A spin-1 Coulomb problem with Rashba coupling

In effective atomic units, H = ½p² + 2(S_xp_y − S_yp_x) − 1/r, with spin-1 matrices S. Enclose E, the lowest level with J_z = L_z + S_z = 2, in the 2D continuum.

Bounds, including intermediate ones, are rounded outwards (lower ones down, upper ones up), and each ε up to which W ≥ 0 is proved is rounded down. Gaps and percentages come from the printed numbers.

Without the attraction, H₀ has the lowest band ½p² − √((2p_y)² + (2p_x)²). Its minimum is at |p| = 2, where the energy is E₀ = −2²/2 = −2.

Absorbing the coupling into a matrix gauge field costs at most (4 + 4)/2, so the diamagnetic inequality gives E ≥ −2 − 4 = −6. Giving 0.125p² to the attraction puts its lowest level in this sector, n = 3/2, at −(2/9)/0.25. Then the band of H₀ − 0.125p² starts at −2²/1.5 = −8/3. Together, E ≥ −3.5556. From above, the trial function r e^(−λr) with n, m, spin = 3/2, 1, +1 has ⟨H⟩ = 0.5λ² − (2/3)λ, and λ = 0.67 gives E ≤ −0.2222.

To prove E ≥ ε, show that H − ε has no negative eigenvalue. For a share t of the kinetic energy, write H − ε = [t(p² + λ²)/2 − 1/r] + W. The bracket is diagonal in the Sturmians, which are Coulomb functions with the common exponent λ and ⟨1/r⟩ = 1. Its entries are tλn − 1, with n = radial nodes + |m| + ½, so only the first few are negative. If W ≥ 0, then W ≥ WP(PWP)⁻¹PW for any projector P (Aronszajn), and with P on a few Sturmians that leaves a finite matrix. For one function φ, with w = ⟨s, Wφ⟩ on each Sturmian s, the determinant changes sign, so that one negative eigenvalue is lifted, if ⟨φ, Wφ⟩ + Σw²/(tλn − 1) < 0. Sturmians left out of a table have w = 0.

Take t = 0.193, λ = 2.5 and ε = −3.09. Then the band of H₀ − 0.0965p² starts at −2²/1.614 ≥ −2.47832. That is at least ε + tλ²/2 = −2.486875, so W ≥ 0. For the single Sturmian φ with n, m, spin = 3/2, 1, +1,
  Wφ = [3.02625/r − 0.035 + 2(S_xp_y − S_yp_x)]φ.
The table has each operator's element between s and φ at λ = 1. By scaling, w is their sum with the weights −0.035/2.5 = −0.014 and 2, plus 3.02625 for s = φ.
s (n, m, spin) | overlap | S_xp_y − S_yp_x | w | tλn − 1 | w²/(tλn − 1)
3/2, 1, +1 | 3/2 | 0 | 3.005 | −0.27625 | −32.69
5/2, 1, +1 | −√3/2 | 0 | 0.01212 | 0.20625 | 7.1e-4
5/2, 2, 0 | 0 | √6/2 | 2.449 | 0.20625 | 29.08
The last column and ⟨φ, Wφ⟩ = 3.005 add up to −0.60 < 0. That lifts the bracket's only negative entry, so E ≥ −3.09.

Now P takes all Sturmians with n ≤ N. The upper bound is Rayleigh–Ritz's in the same shells, with its own λ, and both are checked in interval arithmetic.
N | functions | λ | t | lower | upper | gap/binding | seconds, given λ
3/2 | 1 | 2.5 | 0.193 | −3.09 | −0.2 | 3.8 | 0.009
5/2 | 3 | 2.4 | 0.174 | −2.93 | −1.6 | 1.7 | 0.009
7/2 | 6 | 2.4 | 0.16 | −2.842 | −2.63 | 0.28 | 0.008
11/2 | 12 | 2.4 | 0.149 | −2.781 | −2.748 | 0.043 | 0.009
15/2 | 18 | 2.4 | 0.147 | −2.7699 | −2.7652 | 0.0061 | 0.01
21/2 | 27 | 2.4 | 0.146 | −2.768088 | −2.76785 | 3.1e-4 | 0.01
29/2 | 39 | 2.4 | 0.1469 | −2.7679970 | −2.7679937 | 4.3e-6 | 0.02
41/2 | 57 | 2.4 | 0.14 | −2.7679957515 | −2.7679957456 | 7.7e-9 | 0.01
The binding energy obeys 0.7679957456 ≤ E₀ − E ≤ 0.7679957515, and relative gaps use its lower end. The earlier lower bounds fall short of the best upper one by 421% (diamagnetic inequality), 103% (shared kinetic energy) and 42% (one-function projection).

Perturbation theory from −2/9 adds −4 (|m| = 2) at second order. Its total, −4.22, is below the best lower bound by 189% of the binding energy.

At N = 21/2 and λ = 2.4, a small t leaves more Sturmians with tλn < 1, and a large t makes W ≥ 0 fail sooner:
t | 1/(tλ) | W ≥ 0 is proved up to ε = | lower
0.01 | 41.7 | −2.0491 | none found
0.04 | 10.4 | −2.1986 | −2.791
0.08 | 5.21 | −2.4044 | −2.76873
0.146 | 2.85 | −2.7625 | −2.768088
0.29 | 1.44 | −3.6522 | −3.653

The best Ritz function's moments (uncertified), with the first trial's in brackets, are ⟨1/r⟩ ≈ 0.977 (0.447), ⟨r⟩ ≈ 1.26 (2.99), ⟨S_xp_y − S_yp_x⟩ ≈ −2.28 (0) and ⟨S_z⟩ ≈ 0.0804 (1.00). The weights of abs(m) = 1, 2 and 3 are 0.2955, 0.4894 and 0.2151.

Other levels, bounded the same way:
sector | level | lower | upper | level − E ≥ | ≤
J_z = 0 | 1 | −5.03908 | −5.03907 | −2.27109 | −2.27107
J_z = 1 | 1 | −4.26541 | −4.26540 | −1.49742 | −1.49740

Varying a factor on the coupling:
factor | E₀ | binding at least | at most
0.3 | −0.18 | 0.35026 | 0.35027
0.7 | −0.98 | 0.59527 | 0.59530
1 | −2 | 0.76799 | 0.76800
1.4 | −3.92 | 0.98330 | 0.98331